Bounds from concavity in the Hubbard model of poly(3,4-thienylene)

An infinite chain of C4H2S units is modelled by one π orbital on each of the sites A, B, C, D (carbon); E (sulfur). Each cell's bonds, with the far end's cell offset in brackets, are of four types:
  α: A–B, C–D, with t = 2.6
  β: B–C, with t = 2.2
  γ: C–B(1), with t = 2.2
  δ: A–E, D–E, with t = 1.7
Coordination numbers are 2 for A, D and E, and 3 for B and C.

  H = −Σ_bonds t T_ij + Σ_sites (U/2) q_i²,

with T_ij = Σ_σ (c†_iσ c_jσ + h.c.) and q_i = n_i − Z_i. Here U = 5; Z = 1 on A, B, C and D; Z = 2 on E. Energies are in eV. There are n = 6/5 electrons per site, or 6 per cell, and e is the ground-state energy per site. What do energy bounds at other values of U prove about w = ⟨∂H/∂U⟩ per site, in any ground state at U = 5?

Bounds on e and w are rounded outwards (lower ones down, upper ones up). Gaps come from the printed numbers.

Here w = 0.2⟨q_i² on A and D⟩ + 0.2⟨q_i² on B and C⟩ + 0.1⟨q_i² on E⟩, averaged over equivalent terms. The ground state at U = 5 is a trial state at any other U, so e(U) ≤ e(5) + (U − 5)w. A lower bound at a larger U therefore limits w from below, and one at a smaller U from above.

Lower bounds come from Anderson's argument. In a symmetry-averaged state equivalent terms have equal means, so one cell of H − μ Σ q_i has the same mean as any cluster operator h with the same total coefficient for each type of term. That mean is at least the lowest level of h over all particle numbers, or the sum of these if several clusters share h. The equivalent sites are A ~ D and B ~ C. The coefficients are optimized on the sites B0 C0 D0 B1 (I) and A0 B0 D0 E0 (II), and then on C0 A1 B1 C1 D1 E1 B2, in 1 s a point. Sites are named by position, so B1 is site B of cell 1. Upper bounds are from matrix-product states of bond dimension up to 56. The gap between the two is given relative to the energy that the upper bound gains over uncorrelated sites, filled at random so as to minimize just the on-site terms. These have energy 0.

At U = 5, with sites numbered from 1 as listed, the coefficients on four sites, at μ = 1.1, round to
  h on I = −4.27 T_23 − 2.2 T_12 − 2.2 T_24 + 2.58 q_3² + 4.99 q_2² − q_3 − 2.09 q_2.
  h on II = −0.93 T_12 − 2.03 T_14 − 1.37 T_34 + 2.33 q_1² + 0.09 q_3² + 0.01 q_2² + 2.5 q_4² − 0.85 q_1 − 0.35 q_3 − 0.11 q_2 − 1.1 q_4.
With 0, 1, 2, … electrons the lowest levels are about 10.66, 0.07, −6.99, −7.583, −7.583, −7.583, −7.583, −2.89, 4.48 on I; 15.94, 6.47, 0.24, −1.56, −2.468, −2.473, −2.40, −1.44, 1.12 on II. The proved minima give e ≥ [−7.5830 − 2.4732]/5 ≥ −2.012.

At U = 10, the coefficients on four sites, at μ = 0.99, round to
  h on I = −4.56 T_23 − 2.2 T_12 − 2.2 T_24 + 6.5 q_3² + 10.05 q_2² − 1.41 q_3 − 2.03 q_2.
  h on II = −0.64 T_12 − 2.01 T_14 − 1.39 T_34 + 3.2 q_1² + 0.3 q_3² − 0.05 q_2² + 5 q_4² − 0.4 q_1 − 0.17 q_3 + 0.05 q_2 − 0.99 q_4.
The levels are about 19.99, 4.53, −4.93, −5.532, −5.532, −5.532, −5.31, 1.22, 13.11 on I; 25.95, 9.52, 1.54, −0.88, −1.307, −1.311, −1.12, −0.45, 2.93 on II. The proved minima give e ≥ [−5.5320 − 1.3115]/5 ≥ −1.369.

The table's other lower bounds, including all those on 7 sites, come from separate certificates that are not shown. Unless stated otherwise, what follows uses the better lower bound in each row.
U | lower bound, 4 sites | lower bound, 7 sites | upper bound | gap
0 | −3.159 | −3.035 | – | –
1.25 | −2.800 | −2.690 | – | –
2.5 | −2.498 | −2.395 | −2.347 | 2.0%
3.75 | −2.237 | −2.137 | – | –
5 | −2.012 | −1.912 | −1.872 | 2.1%
7.5 | −1.647 | −1.545 | – | –
10 | −1.369 | −1.272 | −1.243 | 2.3%
15 | −0.997 | −0.915 | – | –
20 | −0.772 | −0.706 | – | –

The chords from U = 5 are:
  to 0: w ≤ (−1.872 + 3.035)/5 ≤ 0.233
  to 1.25: w ≤ (−1.872 + 2.690)/3.75 ≤ 0.219
  to 2.5: w ≤ (−1.872 + 2.395)/2.5 ≤ 0.210
  to 3.75: w ≤ (−1.872 + 2.137)/1.25 ≤ 0.212
  to 7.5: w ≥ (−1.545 + 1.872)/2.5 ≥ 0.130
  to 10: w ≥ (−1.272 + 1.872)/5 ≥ 0.120
  to 15: w ≥ (−0.915 + 1.872)/10 ≥ 0.095
  to 20: w ≥ (−0.706 + 1.872)/15 ≥ 0.077
So 0.130 ≤ w ≤ 0.210, from U = 7.5 and 2.5. The trial state has 0.166 (uncertified). With four sites the range is 0.100 to 0.248. The short chord to 3.75 is not the best, and over so small a step the gap 0.04 amounts to 0.032 in w.

At U = 2.5 the best chords go to 5 and 1.25: w ≥ (−1.912 + 2.347)/2.5 ≥ 0.174 and w ≤ (−2.347 + 2.690)/1.25 ≤ 0.275, against 0.216 in the trial state.
At U = 10 the best chords go to 15 and 7.5: w ≥ (−0.915 + 1.243)/5 ≥ 0.065 and w ≤ (−1.243 + 1.545)/2.5 ≤ 0.121, against 0.092 in the trial state.
Thus w falls by at least 0.053 from U = 2.5 to 10. Concavity also fills in the table: e(6.25) is at least the average of −1.912 and −1.545, so at least −1.729, and at most −1.872 + 1.25 × (0.210) ≤ −1.609 eV.